A waveguide of width 4 with two bulges

x | 0 | 2 | 4 | 5 | 7 | 11 | 13 | 17
ceiling | 4 | 2 | 3 | 5 | 1 | 5 | 4 | 2
floor | 0 | −1 | −2 | −1 | −2 | −1 | −2 | −2

Two hard walls run straight between these heights, and level beyond them. Bound the eigenvalues λₙ of −∇² below the continuum.

Bounds are rounded outwards (lower ones down, upper ones up), and all levels with the potential V are rounded down. Gaps and percentages come from the printed numbers.

The continuum's edge is π²/16 = 0.6168503. A cross-section of width w costs at least V = π²/w², so the lowest level of −f″ + Vf is a lower bound. Trial states f(x) times the local transverse ground state instead see W = V + (π²(a² + ab + b²)/3 + (a − b)²/4)/w², where a and b are the floor's and ceiling's slopes. So every level of −f″ + Wf is an upper bound (Born–Huang).

x | w | a, b | Ww²
0 to 2 | 4 to 3 | −1/2, −1 | 19π²/12 + 1/16 = 15.69
2 to 4 | 3 to 5 | −1/2, 1/2 | 13π²/12 + 1/4 = 10.94
4 to 5 | 5 to 6 | 1, 2 | 10π²/3 + 1/4 = 33.15
5 to 7 | 6 to 3 | −1/2, −2 | 11π²/4 + 9/16 = 27.70
7 to 11 | 3 to 6 | 1/4, 1 | 23π²/16 + 9/64 = 14.33
11 to 13 | 6 | −1/2, −1/2 | 5π²/4 = 12.34
13 to 17 | 6 to 4 | 0, −1/2 | 13π²/12 + 1/16 = 10.75

At the energy edge − κ², the solution that decays on the left starts with f′/f = κ. By Sturm, a level lies lower exactly if f has a node or ends with f′/f < −κ. In unit steps, integrate with each step's least V at κ = 0.5, and with its largest W at κ = 0.33. The integration carries unrounded values.

to x | w there | least V | f′/f | largest W | f′/f
1 | 7/2 | 0.617 | 0.500 | 1.281 | 0.751
2 | 3 | 0.806 | 0.615 | 1.743 | 1.066
3 | 4 | 0.617 | 0.539 | 1.216 | 0.879
4 | 5 | 0.395 | 0.370 | 0.684 | 0.571
5 | 6 | 0.274 | 0.198 | 1.326 | 0.840
6 | 9/2 | 0.274 | 0.085 | 1.368 | 0.913
7 | 3 | 0.487 | 0.186 | 3.078 | 1.568
8 | 15/4 | 0.702 | 0.418 | 1.592 | 1.095
9 | 9/2 | 0.487 | 0.381 | 1.019 | 0.790
10 | 21/4 | 0.358 | 0.269 | 0.708 | 0.561
11 | 6 | 0.274 | 0.136 | 0.520 | 0.368
12 | 6 | 0.274 | 0.035 | 0.343 | 0.139
13 | 6 | 0.274 | −0.058 | 0.343 | −0.032
14 | 11/2 | 0.274 | −0.164 | 0.356 | −0.199
15 | 5 | 0.326 | −0.246 | 0.430 | −0.350
16 | 9/2 | 0.395 | −0.289 | 0.531 | −0.502
17 | 4 | 0.487 | −0.239 | 0.672 | −0.662

The first ends above −0.5 with no node, so no level is below 0.3668. The second ends below −0.33, so λ₁ ≤ 0.5080. These and finer steps give these levels, where with V only the first is a bound:

step | levels with V | with W
1 | 0.3725, 0.4960, 0.60766 | 0.5011
1/4 | 0.3920, 0.5658 | 0.4759
1/32 | 0.3979, 0.5882 | 0.4694

Cutting off a lead 1.5 widths down with a Robin wall of coefficient κ leaves a tail that costs at least its threshold minus κ². So λₙ is at least the smaller of that and the cut region's n-th level, which finite elements bound by Lehmann–Goerisch. The same functions, with tails that decay at the rate κ, give upper bounds. Binding is the edge minus the upper bound.

n | κ | lower | upper | binding/edge | gap/binding
1 | 0.4136 | 0.445666 | 0.445668 | 27.8% | 0.0012%

Neumann cuts at x = 0 and 17 leave level 2 at or above 0.6724, so exactly one level lies below the edge. Of the binding energy of λ₁, in steps of 1/32, V gives 128%, and W gives 86%. The stepped V also has one spurious level.